Spectral gap of a quantum graph with ten vertices and 16 wires

The wires are AC, DG, IJ of length 1; DE, DF, EH, GI, HI of length 2; AB, AD, BF, BJ, CE, CF, CG, HJ of length 4. The Hamiltonian is −d²/dx², with ψ continuous and outgoing slopes that add up to zero at each vertex, so λ₁ = 0. Bound the gap λ₂. Does an extra wire raise it or lower it?

Bounds are rounded outwards (lower ones down, upper ones up). Percentages and ratios come from the printed bounds.

No single cut disconnects the graph, so rearrangement compares it with a ring of the same length 45: λ₂ ≥ 4π²/2025 ≥ 0.0194.

From above, take ψ linear on each wire, with A = −7, B = −3, C = −6, D = −2, E = 3, F = −7, G = 1, H = 11, I = 10, J = 11.

wire | ℓ | ∫ψ′² | ∫ψ | ∫ψ²
AB | 4 | 4 | −20 | 316/3
AC | 1 | 1 | −13/2 | 127/3
AD | 4 | 25/4 | −18 | 268/3
BF | 4 | 4 | −20 | 316/3
BJ | 4 | 49 | 16 | 388/3
CE | 4 | 81/4 | −6 | 36
CF | 4 | 1/4 | −26 | 508/3
CG | 4 | 49/4 | −10 | 124/3
DE | 2 | 25/2 | 1 | 14/3
DF | 2 | 25/2 | −9 | 134/3
DG | 1 | 9 | −1/2 | 1
EH | 2 | 32 | 14 | 326/3
GI | 2 | 81/2 | 11 | 74
HI | 2 | 1/2 | 21 | 662/3
HJ | 4 | 0 | 44 | 484
IJ | 1 | 1 | 21/2 | 331/3
all | 45 | 205 | 3/2 | 5299/3

With its mean removed, λ₂ ≤ 205/(5299/3 − (3/2)²/45) = 12300/105977 ≤ 0.1161.

On all such functions, ∫ψ′² − 0.114∫ψ² has the diagonal (1.158, 0.294, 1.256, 1.908, 0.946, 0.62, 1.484, 0.946, 1.81, 1.158) and the off-diagonals −1.019 for ℓ = 1, −0.538 for ℓ = 2 and −0.326 for ℓ = 4. Of its pivots 1.16, 0.202, −0.048, 5.43, 2.19, 2.59, 1.29, 0.637, 1.11, 0.025, one is negative, so these functions' gap exceeds 0.114. The rest of a general ψ vanishes at the vertices, adds its energy without a cross term, and costs at least π²/16. By Cauchy–Schwarz, 1/λ₂ ≤ 1/0.114 + 16/π², so λ₂ ≥ 0.09621. Dividing the wires into equal elements, the same two arguments give:

length | nodes | lower | upper | width/upper | time
1 | 39 | 0.1041 | 0.1053 | 1.1% | 2 ms
1/2 | 84 | 0.10425 | 0.10453 | 0.27% | 5 ms
1/4 | 174 | 0.104290 | 0.104360 | 0.067% | 20 ms
1/8 | 354 | 0.104299 | 0.104318 | 0.018% | 90 ms

On a wire of length ℓ, a solution of energy k² is fixed by its end values, which allows an exact count. The number of levels below k² is Σ⌊kℓ/π⌋ plus the number of negative Gaussian pivots of the vertex matrix with diagonal Σ cot kℓ and off-diagonals −1/sin kℓ.

Here every kℓ is below π, so only the pivots count.

k | pivots, A to J | count
0.32295 | 3.56, 0.556, −0.466, 9.81, 5.03, 7.01, 3.85, 1.96, 3.40, 0.00035 | 1
0.32296 | 3.56, 0.555, −0.466, 9.81, 5.03, 7.01, 3.85, 1.96, 3.40, −9.0×10⁻⁶ | 2

The count alone gives 0.1042967 ≤ λ₂ ≤ 0.1043032, and its lower bound is 5.4 times the first one. The elements' best lower bound is sharper, so in all 0.104299 ≤ λ₂ ≤ 0.1043032.

An extra wire adds both a connection and some length. The same count is repeated for four of the 45 pairs of vertices, starting where the trial ψ differs most.

added | ℓ | trial ψ at its vertices | new λ₂ ≥ | new λ₂ ≤ | change of midpoint
AH | 1 | −7, 11 | 0.13498 | 0.13499 | +29%
AH | 3 | −7, 11 | 0.13324 | 0.13325 | +28%
AH | 8 | −7, 11 | 0.10258 | 0.10260 | −1.6%
DH | 1 | −2, 11 | 0.12927 | 0.12928 | +24%
DH | 3 | −2, 11 | 0.11484 | 0.11485 | +10%
DH | 8 | −2, 11 | 0.088592 | 0.088593 | −15%
FG | 1 | −7, 1 | 0.11074 | 0.11075 | +6.2%
FG | 3 | −7, 1 | 0.10727 | 0.10728 | +2.9%
FG | 8 | −7, 1 | 0.094807 | 0.094808 | −9.1%
DG | 1 | −2, 1 | 0.10596 | 0.10597 | +1.6%
DG | 3 | −2, 1 | 0.10502 | 0.10503 | +0.69%
DG | 8 | −2, 1 | 0.098011 | 0.098013 | −6.0%

Among these, the largest rise is 29%, for AH of length 1, and the largest fall is 15%, for DH of length 8.